Charge transfer with three strictly correlated electrons on 6 sites of a body-centred cubic lattice

A finite lattice model has three electrons, at most one per site. With coordinates in units of 1/√3, the sites are A (2,0,0), B (2,2,0), C (3,1,1), D (1,3,1), E (0,4,2), F (2,4,2). The softened Coulomb pair energy 200/√(r² + 1) is rounded to w = 141, 131, 104, 93, 89, 74, 72, 67 at squared distances r² = 1, 4/3, 8/3, 11/3, 4, 19/3, 20/3, 8. For 0 ≤ x ≤ 0.7 the mean occupations are ρ = A 1 − x, B 0.5, C 0.6, D 0.3 + x, E 0.3, F 0.3. A plan is a mixture of configurations (lists of occupied sites) with these means, and V(x) is the least mean repulsion of any plan.

The pair energies are
    B   C   D   E   F
A 131 141  93  67  72
B     141 141  89 104
C         104  74  93
D             141 141
E                 131

Lower bounds. For a potential u on the sites, let c be the least of repulsion minus summed u over the 20 configurations. Averaging over a plan gives V(x) ≥ c + Σ u_i ρ_i(x), a line of slope u_D − u_A. Each u below is optimal at the stated x, and a configuration that attains c is in brackets.
1. At x = 0, u = (109, 131, 126, 56, 0, 20) has c = 413 − 366 = 47 (ABC) and Σuρ = 272.9 − 53x, so V ≥ 319.9 − 53x.
2. At x = 0.7, u = (0, 73, 21, 88, 6, 14) has c = 365 − 161 = 204 (ABD) and Σuρ = 81.5 + 88x, so V ≥ 285.5 + 88x.
3. Lines 1 and 2 cross at x ≈ 0.24, where u = (35, 79, 52, 78, 0, 20) has c = 365 − 192 = 173 (ABD) and Σuρ = 135.1 + 43x, so V ≥ 308.1 + 43x.
4. Lines 1 and 3 cross at x ≈ 0.12, where u = (35, 57, 52, 56, 0, 20) has c = 287 − 92 = 195 (ABE) and Σuρ = 117.5 + 21x, so V ≥ 312.5 + 21x.
5. Lines 2 and 3 cross at x ≈ 0.50, where u = (19, 67, 40, 82, 0, 8) has c = 365 − 168 = 197 (ABD) and Σuρ = 103.5 + 63x, so V ≥ 300.5 + 63x.
6. Lines 3 and 5 cross at x = 0.38, where u = (35, 83, 56, 82, 0, 24) has c = 365 − 200 = 165 (ABD) and Σuρ = 141.9 + 47x, so V ≥ 306.9 + 47x.

Upper bounds. At both ends, and wherever the highest line changes, a plan attains it:
x = 0: 0.3 ABF + 0.3 ACD + 0.2 ACE + 0.1 ABC + 0.1 ABE costs 0.3·307 + 0.3·338 + 0.2·282 + 0.1·413 + 0.1·287 = 319.9.
Lines 1 and 4, x = 7.4/74 = 0.1: 0.4 ACD + 0.3 ABF + 0.1 ABE + 0.1 ACE + 0.1 BCE costs 0.4·338 + 0.3·307 + 0.1·287 + 0.1·282 + 0.1·304 = 314.6.
Lines 4 and 3, x = 4.4/22 = 0.2: 0.4 ACD + 0.2 ABF + 0.2 BCE + 0.1 ABE + 0.1 ADF costs 0.4·338 + 0.2·307 + 0.2·304 + 0.1·287 + 0.1·306 = 316.7.
Lines 3 and 6, x = 1.2/4 = 0.3: 0.3 ACD + 0.3 BCE + 0.2 ADF + 0.1 ABD + 0.1 ABF costs 0.3·338 + 0.3·304 + 0.2·306 + 0.1·365 + 0.1·307 = 321.
Lines 6 and 5, x = 6.4/16 = 0.4: 0.3 ADF + 0.3 BCE + 0.2 ACD + 0.1 ABD + 0.1 BCD costs 0.3·306 + 0.3·304 + 0.2·338 + 0.1·365 + 0.1·386 = 325.7.
Lines 5 and 2, x = 15/25 = 0.6: 0.3 ADF + 0.3 BCD + 0.2 CDE + 0.1 ABD + 0.1 BCE costs 0.3·306 + 0.3·386 + 0.2·319 + 0.1·365 + 0.1·304 = 338.3.
x = 0.7: 0.4 BCD + 0.3 ADF + 0.2 CDE + 0.1 BDE costs 0.4·386 + 0.3·306 + 0.2·319 + 0.1·371 = 347.1.
Mixing neighbouring plans attains it in between, so V is exact throughout. Its greatest sag below its end-to-end chord is 10.97, and relative to that the largest gap was 106% with 2 lines, 22% with 3 or 4 and 2.9% with 5.

At a kink two potentials are optimal, so their difference stops a combination of counts n from fluctuating:
x | slope | in every optimal plan
0.1 | −53 → 21 | n(DEF) = 1
0.2 | 21 → 43 | n(BD) = 1
0.3 | 43 → 47 | n(AE) = 1
0.4 | 47 → 63 | n(DE) = 1
0.6 | 63 → 88 | n(AC) = 1
For any bias b between −53 and 21, V(x) − bx is least at x = 0.1.